The scattering length of the finite-range potential −r² ln r in the s wave, bounded by its Born series

In the continuum in three dimensions, H = −∇² + g v(r) (ħ = 1, mass ½), with v(r) = −r² ln r for r < 1 and v = 0 beyond. At zero energy and ℓ = 0 the radial function R approaches 1 − a/r. How tightly do N Born terms confine a at g = −11.3 and g = 60, and what changes with ℓ = 1?

Bounds are rounded outwards (lower ones down, upper ones up), as is the limit on the eigenvalues x, but coefficients in formulas go to the nearest. Percentages, except shares of μ, come from the printed numbers.

Expand R = Σ(−g)ⁿfₙ from the free solution f₀ = 1. Later orders are bounded and solve −fₙ₊₁″ − 2fₙ₊₁′/r = v fₙ with fₙ₊₁′(1) = −fₙ₊₁(1). Then a = m₀g − m₁g² + m₂g³ − …, with mₙ = fₙ₊₁(1).

v f₀ = −r² ln(r)
f₁ = 1/16 − 9r⁴/400 + r⁴ ln(r)/20
m₀ = 1/25 = 0.04
v f₁ = −r² ln(r)/16 + 9r⁶ ln(r)/400 − r⁶ ln²(r)/20
f₂ = 43/12800 − 9r⁴/6400 + r⁴ ln(r)/320 + 1231r⁸/9331200 − 83r⁸ ln(r)/129600 + r⁸ ln²(r)/1440
m₁ = 38/18225 ≈ 0.002085048
m₂ ≈ 0.0001099500, m₃ ≈ 5.803127×10⁻⁶, m₄ ≈ 3.063107×10⁻⁷, m₅ ≈ 1.616833×10⁻⁸

These are moments of a positive measure μ on the eigenvalues x of the Birman–Schwinger kernel K = √v (−∇²)⁻¹ √v, and a = ∫ g dμ/(1 + gx). Here Tr K = 1/16 = 0.0625, which exceeds each x, so 0 < x < 1/16. For g > −16, Jensen's inequality for dμ shows that (g/25)/(1 + 38g/729) is below a for repulsion and above it for attraction. For x dμ it gives a ≤ g/25 − (38g²/18225)/(1 + 0.0527326g). For (1 − 16x)dμ, whose mean is (m₁ − 16m₂)/(m₀ − 16m₁) ≈ 0.0490792, it gives a ≥ 0.0309185g/(1 + 0.0490792g) + 0.00908150g/(1 + g/16). With m₀m₂ − m₁² ≈ 5.0575×10⁻⁸, m₀m₃ − m₁m₂ ≈ 2.8740×10⁻⁹ and m₁m₃ − m₂² ≈ 1.0795×10⁻¹¹, the two-point Gauss rule sharpens the first formula to (g/25 + 0.000188043g²)/(1 + 0.0568273g + 0.000213439g²). Decimals are shown rounded, while these formulas, the Born sums and the bounds use unrounded ones. The tables use such rules for N moments, fixing nodes at the ends of the range as needed (Radau, Lobatto), and gaps are relative to a as found by direct integration.

At g = −11.3 the sector has no bound state, since 11.3 < 16:
N | Born sum | lower | upper | gap
1 | −0.4520 | −1.54 | −0.45 | 98%
2 | −0.7182 | −1.36 | −1.099 | 23%
3 | −0.8769 | −1.134 | −1.11081 | 2.1%
4 | −0.9715 | −1.1126 | −1.1113534 | 0.11%
5 | −1.028 | −1.1113641 | −1.111356562 | 0.00068%
Direct integration (uncertified) gives −1.111356610, so the four-term sum misses by 13% and the Gauss rule by 0.00029%.

At g = 60 the series diverges, its radius being below m₀/m₁ ≈ 19.18:
N | Born sum | lower | upper | gap
1 | 2.400 | 0.505 | 2.40 | 319%
2 | −5.106 | 0.581 | 0.820 | 40%
3 | 18.64 | 0.5849 | 0.5974 | 2.1%
4 | −56.57 | 0.594233 | 0.5966 | 0.40%
5 | 181.6 | 0.594249 | 0.5943051 | 0.0094%
6 | −572.7 | 0.594300017 | 0.5943040 | 0.00067%
Direct integration (uncertified) gives 0.594300101, so the upper bound has 97% of the slack at N = 4. The hard sphere's a ≤ 1 beats the upper bound up to N = 1.

With ℓ = 1, R approaches r − a/r², R/r = Σ(−g)ⁿfₙ, f₀ = 1 and −fₙ₊₁″ − 4fₙ₊₁′/r = v fₙ with fₙ₊₁′(1) = −3fₙ₊₁(1):
v f₀ = −r² ln(r)
f₁ = 1/48 − 11r⁴/784 + r⁴ ln(r)/28
m₀ = 1/147 ≈ 0.006802721
v f₁ = −r² ln(r)/48 + 11r⁶ ln(r)/784 − r⁶ ln²(r)/28
f₂ = 71/225792 − 11r⁴/37632 + r⁴ ln(r)/1344 + 2105r⁸/33392128 − 127r⁸ ln(r)/379456 + r⁸ ln²(r)/2464
m₁ = 50/586971 ≈ 0.00008518308
m₂ = 61301/53927960625, m₃ ≈ 1.534295×10⁻⁸
Now Tr K = 1/48 ≈ 0.020833 and Tr K² = 11/56448 ≈ 0.00019487, so 0 < x < 1/71. For g > −71, 0.00130366g/(1 + 0.00593060g) + 0.00549907g/(1 + g/71) ≤ a ≤ g/147 − (50g²/586971)/(1 + 61301g/4593750). At g = −11.3 that is −0.0896907 ≤ a ≤ −0.0896791, around the integrated −0.089683261, a gap of 0.013% instead of 2.1%. The Gauss rule (g/147 + 0.0000224956g²)/(1 + 0.0158288g + 0.0000311085g²) gives a ≤ −0.089683238. Numerically, the largest x is 1/73.87 instead of 1/18.95, and its share of μ 91% instead of 99%.